The 3dσ level of He⁺ beside an antiproton at R = 3 bohr

An electron in ℝ³ has H = −½Δ − 2/r_A + 1/r_B in atomic units, with A and B fixed 3 apart. In ξ = (r_A+r_B)/3 and η = (r_B−r_A)/3, 3dσ has axial angular momentum m = 0, no node in ξ and 2 nodes in η. We enclose the 3dσ eigenvalue E.

Bounds are rounded outwards (lower ones down, upper ones up). Gaps and percentages come from the printed numbers, unless stated otherwise.

At R = 0 the level is the 3d state of charge 1, at −1/18. At large R, 3dσ becomes A's n = 3 parabolic state with n₁ = 0, n₂ = 2, at −2/9.

With E = −(2/9)p², 2r_Ar_B(H−E) splits into
X = −∂(ξ²−1)∂ + p²(ξ²−1) − 3ξ on ξ > 1 and Y = −∂(1−η²)∂ + p²(1−η²) − 9η on |η| < 1.
Let α be X's lowest eigenvalue, and β Y's third. Both grow with p, and they cancel at the p of 3dσ. So any p and λ with α ≥ λ ≥ −β prove E ≥ −(2/9)p², and the reverse inequalities prove the reverse.

For a lower bound take p = 0.458 and λ = −7.75, and put ν = 3/2p = 750/229 and x = 0.916(ξ−1). Expand in Laguerre functions, f = e^(−x/2) Σ cₖLₖ(x). X is the diagonal 1.832(k+1/2) − ν(ν−1) − 3, plus D†D with D = x d/dx + x/2 − 521/229. D†D is a sum of squares that link neighbouring k. Dropping the squares that reach k ≥ 3 can only lower X + 7.75. It leaves a diagonal tail ≥ 3.71 and this form, exact in the proof and rounded here:
−1.785c₀² + 0.04677c₁² + 1.879c₂² + (2.275c₀ + c₁)² + (1.275c₁ + 2c₂)².
Gaussian elimination, here and below on the exact form, gives the pivots 3.39 (c₀), 1.15 (c₁), 0.205 (c₂). Each negative one counts an eigenvalue under λ, and with no negative pivot, α ≥ −7.75.

On series Σ (2l+1)uₗPₗ(η) of Legendre polynomials, Y − 7.75 has the form Σ [(2l+1)(l²+l−16.75)uₗ² + 9(l+1)(uₗ−uₗ₊₁)² + 0.209764(l+1)(l+2)(uₗ−uₗ₊₂)²/(2l+3)]. Dropping the squares that reach l ≥ 6 leaves a tail ≥ 25.25 and this symmetric 6×6 band matrix:
l | diagonal | to l+1 | to l+2 | pivot
0 | −7.610 | −9 | −0.1398 | −7.61
1 | −17.00 | −18 | −0.2517 | −6.35
2 | −8.251 | −27 | −0.3596 | 41.8
3 | 30.47 | −36 | −0.4661 | 13.9
4 | 110.6 | −45 | – | 16.5
5 | 191.2 | – | – | 61.5
With 2 negative pivots, β ≥ 7.75 and E ≥ −(2/9)(0.458)² ≥ −0.04662.

For an upper bound keep every square, but set the coefficients with k ≥ 3 or l ≥ 6 to zero, which can only raise α and β. At p = 0.455, λ = −7.8 and ν = 300/91, X + 7.8 gives
−1.862c₀² − 0.04155c₁² + 1.778c₂² + (2.297c₀ + c₁)² + (1.297c₁ + 2c₂)² + (0.2967c₂)²,
which is about −0.19 at (c₀, c₁, c₂) = (−3, 4, −2), so α < −7.8. Y − 7.8 gives Σ [(2l+1)(l²+l−16.8)uₗ² + 9(l+1)(uₗ−uₗ₊₁)² + 0.207025(l+1)(l+2)(uₗ−uₗ₊₂)²/(2l+3)]:
l | diagonal | to l+1 | to l+2 | pivot
0 | −7.662 | −9 | −0.1380 | −7.66
1 | −17.15 | −18 | −0.2484 | −6.58
2 | −8.507 | −27 | −0.3549 | 39.9
3 | 30.11 | −36 | −0.4601 | 12.7
4 | 110.7 | −45 | – | 7.55
5 | 245.3 | – | – | −38.6
With 3 negative pivots, β < 7.8 and E < −0.04600.

Keeping N Laguerre and L Legendre terms, and tuning p, gives these bounds on E. The spreads are the distances between the two bounds on α, and on β, at the true p.
N | L | α spread | β spread | lower | upper | gap/(−E) | time
0 | 0 | – | – | −1.84 | none | – | 7 ms
2 | 4 | 1 | 2 | −0.0550 | −0.0385 | 36% | 8 ms
3 | 6 | 0.01 | 0.02 | −0.04634 | −0.04620 | 0.30% | 7 ms
4 | 8 | 0.0003 | 5×10⁻⁶ | −0.0462438 | −0.0462423 | 0.0032% | 8 ms
5 | 8 | 2×10⁻⁵ | 5×10⁻⁶ | −0.04624338 | −0.04624322 | 0.00035% | 7 ms
6 | 10 | 4×10⁻⁶ | 2×10⁻¹⁰ | −0.046243322 | −0.046243302 | 4.3×10⁻⁵% | 9 ms
8 | 10 | 2×10⁻⁷ | 2×10⁻¹⁰ | −0.04624331595 | −0.04624331500 | 2.1×10⁻⁶% | 7 ms
The first row, with no squares, solves 2p + 1.5/p − 2.25/p² = 6. With long cuts but one whole group of squares omitted, the bound is −0.826 without 9(1−η) (1686% too low), −0.0569 without D†D (23% too low) and −0.04685 without p²(1−η²) (1.3% too low).

Uncertified, the eigenfunctions of X and Y for 3dσ have ⟨ξ⟩ = 6.070, ⟨ξ²⟩ = 43.45, ⟨η⟩ = −0.226 and ⟨η²⟩ = 0.460. So ⟨1/r_A⟩ = (2/3)(6.070 − 0.226)/(43.45 − 0.460) = 0.0906, ⟨1/r_B⟩ = (2/3)(6.070 + 0.226)/(43.45 − 0.460) = 0.0976. Their unrounded values give ⟨−½Δ⟩ = 0.0374 and, by the virial theorem, dE/dR = 0.0029.

Stretching the pair in 3dσ, cuts that reach a gap of 0.01% before rounding give:
R | p | N | L | E
1.5 | 0.24 | 4 | 6 | [−0.052275, −0.052272]
3 | 0.46 | 4 | 7 | [−0.046246, −0.046242]
5 | 0.75 | 4 | 9 | [−0.044645, −0.044643]
8 | 1.4 | 3 | 10 | [−0.058790, −0.058788]
12 | 2.8 | 2 | 12 | [−0.10564, −0.10563]
25 | 7.4 | 2 | 15 | [−0.17401, −0.17399]